Weighted clusters for the spin-1/2 ring-exchange model on the triangular kagome lattice, J = (1, 0.5), K = 0.1

Spins 1/2 sit on the infinite triangular kagome lattice (a kagome lattice with a small triangle set into each triangle). Its 2D cell has nine sites (A1 to A3, B1 to B6), and B5(0,−1) is B5 shifted by (0,−1) cells. Each cell's 18 bonds form two symmetry classes:
class 1, J₁ = 1: A1–B1, A1–B3, A1–B5(0,−1), A1–B6(0,−1), A2–B1, A2–B2, A2–B4, A2–B5, A3–B2, A3–B3, A3–B4(−1,0), A3–B6(−1,0) (making a connected net)
class 2, J₂ = 0.5: B1–B2, B1–B3, B2–B3, B4–B5, B4–B6, B5–B6 (making triangles)
H = Σ J Sᵢ·Sⱼ + K Σ R counts each bond once, with K = 0.1 and ħ = 1. Each cell has a term R on the rings A1–B1–B2–B3, A1–B5(0,−1)–B4(0,−1)–B6(0,−1), A2–B1–B3–B2, A2–B4–B6–B5, A3–B2–B1–B3 and A3–B4(−1,0)–B5(−1,0)–B6(−1,0). It is the cyclic permutation of the four spins plus its inverse. Bound the ground-state energy per site, e.

Bounds are rounded outwards (lower ones down, upper ones up). Gaps and percentages come from the printed numbers.

Let c₁, c₂ be the means of ⟨S·S⟩ over each class and r that of ⟨R⟩ over the rings. Then e = (4/3)c₁ + (1/3)c₂ + (1/15)r. One bond has S·S = −3/4, 1/4 at total spin 0, 1, with levels −0.75, 0.25 in class 1; −0.375, 0.125 in class 2. R lies between −2 and 2. Term by term, e ≥ −(4/3) × 0.75 − (2/3) × 0.375 − (2/3) × 0.2 > −1.3834.

Any state bounds e from above. These repeat a unit along the given cell vectors, perhaps with commuting or disjoint gates on top, so that interval arithmetic can evaluate them on the infinite lattice.
optimized unit | repeated by | e ≤
nine unentangled spins | (1,0) (0,1) | −0.2536
one 14-site and one 13-site cluster | (1,0) (1,−3) | −0.4132
one 14-site and one 13-site cluster joined by two 4-site and three 3-site gates | (1,0) (1,−3) | −0.4441

For Anderson's cluster bound, spread one cell's total couplings, 12 for c₁, 3 for c₂ and 0.6 for r, over the matching terms in a cluster, to make an operator W. Averaged over its symmetry copies, ⟨W⟩ = 9e in the ground state, so e ≥ λ/9 for its lowest eigenvalue λ. The weights can be tuned, and other terms added with weights that cancel over equivalent places, since neither changes that average. These are six of 42 clusters tried with tuned weights, each the best trade-off of bound and simplicity in its size range, except II, picked as a weaker contrast:
I, B1 with two of its four neighbours and three further sites: B1, B2, B3, A3, B4(−1,0), B6(−1,0)
II, a class-2 triangle with its three neighbours: B1, B2, B3, A1, A2, A3
III, A1 with its four neighbours and two further sites: A1, B1, B3, B5(0,−1), B6(0,−1), B2, B4(0,−1)
IV, B1 with its four neighbours and six further sites: B1, B2, B3, A1, A2, B4, B6(0,−1), B5, B5(0,−1), B6, B4(0,−1)
V, B1 with its four neighbours and seven further sites: B1, B2, B3, A3, A1, A2, B4, B6(0,−1), B5, B5(0,−1), B6, B4(0,−1)
VI, A1 with its four neighbours and ten further sites: A1, B1, B3, B5(0,−1), B6(0,−1), B2, B4(0,−1), A2, A3, A2(0,−1), A3(1,−1), B4, B2(0,−1), B4(−1,0), B2(1,−1)

The table has certified lower bounds on e, with the number of free weights in brackets. The gap is from a row's best bound to the best trial state's energy, relative to 0.4608, that state's depth below the infinite-temperature energy 1/60.
cluster | sites | bonds by class | equal weights | tuned weights | added pair terms | added four-site terms | gap | seconds
I | 6 | 4+4 | −0.5296 | −0.4728 (3) | none free | −0.4702 (6) | 5.7% | 0.1
II | 6 | 6+3 | −0.6436 | none free | none free | none free | 43% | <0.1
III | 7 | 4+6 | −0.5389 | −0.4646 (1) | none free | none free | 4.4% | <0.1
IV | 11 | 8+9 | −0.5289 | −0.4579 (8) | −0.4577 (14) | −0.4552 (86) | 2.4% | 4
V | 12 | 10+9 | −0.5546 | −0.4576 (10) | −0.4570 (21) | not run | 2.8% | 1
VI | 15 | 16+6 | −0.5099 | −0.4627 (5) | −0.4615 (12) | not run | 3.8% | 14
On IV, tuned weights close 84% of the gap from −0.5289, added pair terms 0.24% and added four-site terms 2.9%. The 11 sites of IV beat the 15 of VI by 0.0063.

Number the sites of IV from 1 to 11. Each row's terms share its weight evenly.
for | terms | equal weight | mean in a ground state of that W | tuned weight
c₁ | 1–4, 1–5 | 3 | −0.340 | 3.45
c₁ | 2–5, 3–4 | 3 | −0.460 | 2.95
c₁ | 4–7, 5–6 | 3 | −0.311 | 2.8
c₁ | 4–9, 5–8 | 3 | −0.311 | 2.8
c₂ | 1–2, 1–3 | 2/3 | 0.202 | 1.52
c₂ | 2–3 | 1/3 | 0.082 | 0.18
c₂ | 6–8, 7–9 | 2/3 | 0.250 | 1.06
c₂ | 6–10, 7–11 | 2/3 | −0.403 | 0.12
c₂ | 8–10, 9–11 | 2/3 | −0.403 | 0.12
r | 4–1–2–3, 5–1–3–2 | 0.3 | −0.877 | 0.3
r | 4–9–11–7, 5–6–10–8 | 0.3 | −0.082 | 0.3
Equal weights let c₂ be −0.403 on 6–10 but 0.250 on the equivalent 6–8. Tuning gives these two terms the weights 0.060 and 0.53, and both means become 0.043 in a mixture of the tuned W's lowest states. For total Sᶻ = 1/2, 3/2, 5/2, 7/2, 9/2, W's lowest levels are −4.1221, −4.1221, −4.1221, −4.1105, −0.0930, and no other sector goes below the least of them. With these rounded weights, interval Cholesky factorization proves W ≥ −4.1222, so e ≥ −0.4581. The table's −0.4579 comes from a separate certificate, with the weights tuned to seven decimals.

The best lower bound is the table's entry for IV with added four-site terms, whose certificate isn't printed. So −0.4552 ≤ e ≤ −0.4441, which is 0.1905 to 0.2016 below the unentangled state's −0.2536. Diagonalizing 18 sites with periods (1,0) (1,−2) gives an uncertified −0.4523.
uncertified mean | optimum of cluster IV | best trial state | difference × coefficient in e
c₁ | −0.3229 | −0.3503 | −0.0365
c₂ | 0.0757 | 0.1953 | 0.0399
r | −0.7476 | −0.6321 | 0.0077
The last column adds up to 0.0111, which is cluster IV's gap.

Retuning cluster V, without added terms, at other values of K gives these bounds, beside its uncertified means:
K | e ≥ | c₁ | c₂ | r
−0.5 | −0.6168 | −0.22 | −0.25 | 0.73
−0.3 | −0.5204 | −0.22 | −0.25 | 0.72
−0.1 | −0.4261 | −0.23 | −0.24 | 0.66
0.3 | −0.5876 | −0.26 | −0.05 | −1.15
0.5 | −0.7563 | −0.20 | −0.10 | −1.37
0.9 | −1.1464 | −0.14 | −0.15 | −1.52
Used as a trial state at another K, the original ground state has energy e + ((2/3)r)(K − 0.1), which can't be below that row's bound. Since e ≤ −0.4441, K = 0.3 gives r ≥ (−0.5876 + 0.4441)/(2/15) ≥ −1.077 and K = −0.1 gives r ≤ (−0.4261 + 0.4441)/(−2/15) ≤ −0.135.